Pairing of 4 active spin-½ fermions in an evenly spaced ladder of 6-fold levels: quasi-spin bounds

The model keeps four levels at ε = 0, 1, 2, 3 (in model units), with room for Ω = 3, 3, 3, 3 time-reversed pairs. All 4 spin-½ fermions are paired (seniority 0). With p_j pairs in level j, and S₊ = Σ S_j₊ creating a pair in any state,
H = 2 p₂ + 4 p₃ + 6 p₄ − G S₊S₋, G = 0.15.
Bound the lowest energy E in this sector.

Bounds are rounded outwards (lower ones down, upper ones up), and the terms that go into them to the safe side. Gaps come from the printed numbers, unless stated otherwise.

The levels are quasi-spins 3/2, 3/2, 3/2, 3/2, with S_j₊S_j₋ = p_j(Ω_j − p_j + 1). The Fermi sea p = (2, 0, 0, 0) gives E ≤ 0 − 0.15·(2·2) = −0.6. The total quasi-spin is ≤ 6, so its Casimir gives S₊S₋ ≤ 2·11 = 22 and E ≥ 0 − 0.15·22 = −3.3. The state φ that attains 22 fills each level to 1/6, and has energy (1/6)·36 − 3.3 ≤ 2.700.

Cooper pairs as bosons. Since p_j ≥ S_j₊S_j₋/Ω_j, Cauchy–Schwarz shows that each pair has at least the energy z, for any z < 0 with G Σ Ω_j/(2ε_j − z) ≤ 1. At z = −0.6737 that sum is 0.15·(3/0.6737 + 3/2.6737 + 3/4.6737 + 3/6.6737) < 1, so E ≥ 2·(−0.6737) ≥ −1.348.

Two-level pieces. Write H as a sum of three pieces, each with one step of the spectrum and a share of G, so that E is at least the sum of their minima. With q pairs above level k, a piece is tridiagonal in q, for two quasi-spins that Perron–Frobenius makes maximal.
k | piece | quasi-spins | q | lowest ≥
1 | 2 q − 0.1155 S₊S₋ | 3/2, 9/2 | 0 to 2 | −0.8470
2 | 2 q − 0.033 S₊S₋ | 3, 3 | 0 to 2 | −0.3635
3 | 2 q − 0.0015 S₊S₋ | 9/2, 3/2 | 0 to 2 | −0.0241
Piece 1 has diagonal (−0.462, 0.614, 2.152) and off-diagonal −0.1155·(6, √48). Shifted by 0.8470, its pivots are 0.385, 0.214, 0.0012 > 0.
Piece 2 has diagonal (−0.33, 1.604, 3.67) and off-diagonal −0.033·(√60, √60). Shifted by 0.3635, its pivots are 0.0335, 0.0171, 0.20 > 0.
Piece 3 has diagonal (−0.024, 1.982, 3.994) and off-diagonal −0.0015·(√48, 6). Shifted by 0.0241, its pivots are 0.000100, 0.926, 4.0 > 0.
Summing all three, E ≥ −1.235.

Barta. No off-diagonal element of H is positive, so E is at least the least local energy Hψ/ψ of any ψ > 0. With the amplitude Π x_j^p_j on each placement of the 2 pairs, Hψ/ψ = Σ 2ε_j p_j − G[2 + (Σ p_j/x_j)(Σ (Ω_j − p_j) x_j)]. For x = 1, 0.252, 0.1441, 0.1009, the five lowest of the 10 fillings p and the highest are
(0, 0, 0, 2): 12 − 0.15·(2 + 19.8217·4.2892) ≥ −1.053
(0, 0, 2, 0): 8 − 0.15·(2 + 13.8793·4.2028) ≥ −1.050
(2, 0, 0, 0): 0 − 0.15·(2 + 2·2.491) ≥ −1.048
(0, 2, 0, 0): 4 − 0.15·(2 + 7.9366·3.987) ≥ −1.047
(0, 0, 1, 1): 10 − 0.15·(2 + 16.8505·4.246) ≥ −1.033
(1, 0, 0, 1): 6 − 0.15·(2 + 10.9109·3.3901) ≥ 0.151
So E ≥ −1.053.

Cauchy–Schwarz. With weights w = 0.621, 0.2008, 0.1061, 0.0721 of sum 1, S₊S₋ ≤ Σ S_j₊S_j₋/w_j, so H ≥ Σ f_j(p_j) with convex f_j:
f₁ = −(0.15/0.621) p(4 − p), increments −0.725, −0.242, 0.242
f₂ = 2 p − (0.15/0.2008) p(4 − p), increments −0.241, 1.253, 2.747
f₃ = 4 p − (0.15/0.1061) p(4 − p), increments −0.241, 2.586, 5.414
f₄ = 6 p − (0.15/0.0721) p(4 − p), increments −0.241, 3.920, 8.080
The 2 smallest increments end at −0.242 (next: −0.241) and give p = (2, 0, 0, 0), so E ≥ −0.9662 + 0 + 0 + 0 ≥ −0.9662.

The projected BCS state (S₁₊ + 0.21 S₂₊ + 0.11 S₃₊ + 0.077 S₄₊)²|0⟩/2! has a squared norm of about 3.57, the t² coefficient of (1 + t)³ (1 + 0.0441 t)³ (1 + 0.0121 t)³ (1 + 0.005929 t)³. It has ⟨p⟩ ≈ 1.84, 0.116, 0.0322, 0.0158 and, from unrounded values, Σ 2ε_j⟨p_j⟩ ≤ 0.45666 and ⟨S₊S₋⟩ ≥ 9.38891, so E ≤ 0.45666 − 0.15·9.38891 ≤ −0.9516. Barta's least and greatest local energies Hψ/ψ for a converged ψ > 0 (10 components, 10 ms) give −0.9532 ≤ E ≤ −0.9531, with ⟨p⟩ ≈ 1.84, 0.115, 0.0340, 0.0160. That upper bound is a gain of 0.3531 on the sea, of which this projected state misses 0.42%.

The column G = 0.15 gives the gap from each lower bound above to −0.9531, as a share of that gain. The other two use their own gains, and retuned, unrounded bounds.
method | G = 0.0375 | G = 0.15 | G = 0.6 | time
Casimir | 3885% | 665% | 79% | <1 ms
bosons | 488% | 112% | 22% | 70 ms
two-level pieces | 75% | 80% | 8.1% | 40 ms
Barta | 45% | 28% | 1.9% | 20 ms
Cauchy–Schwarz | 0.094% | 3.7% | 22% | 30 ms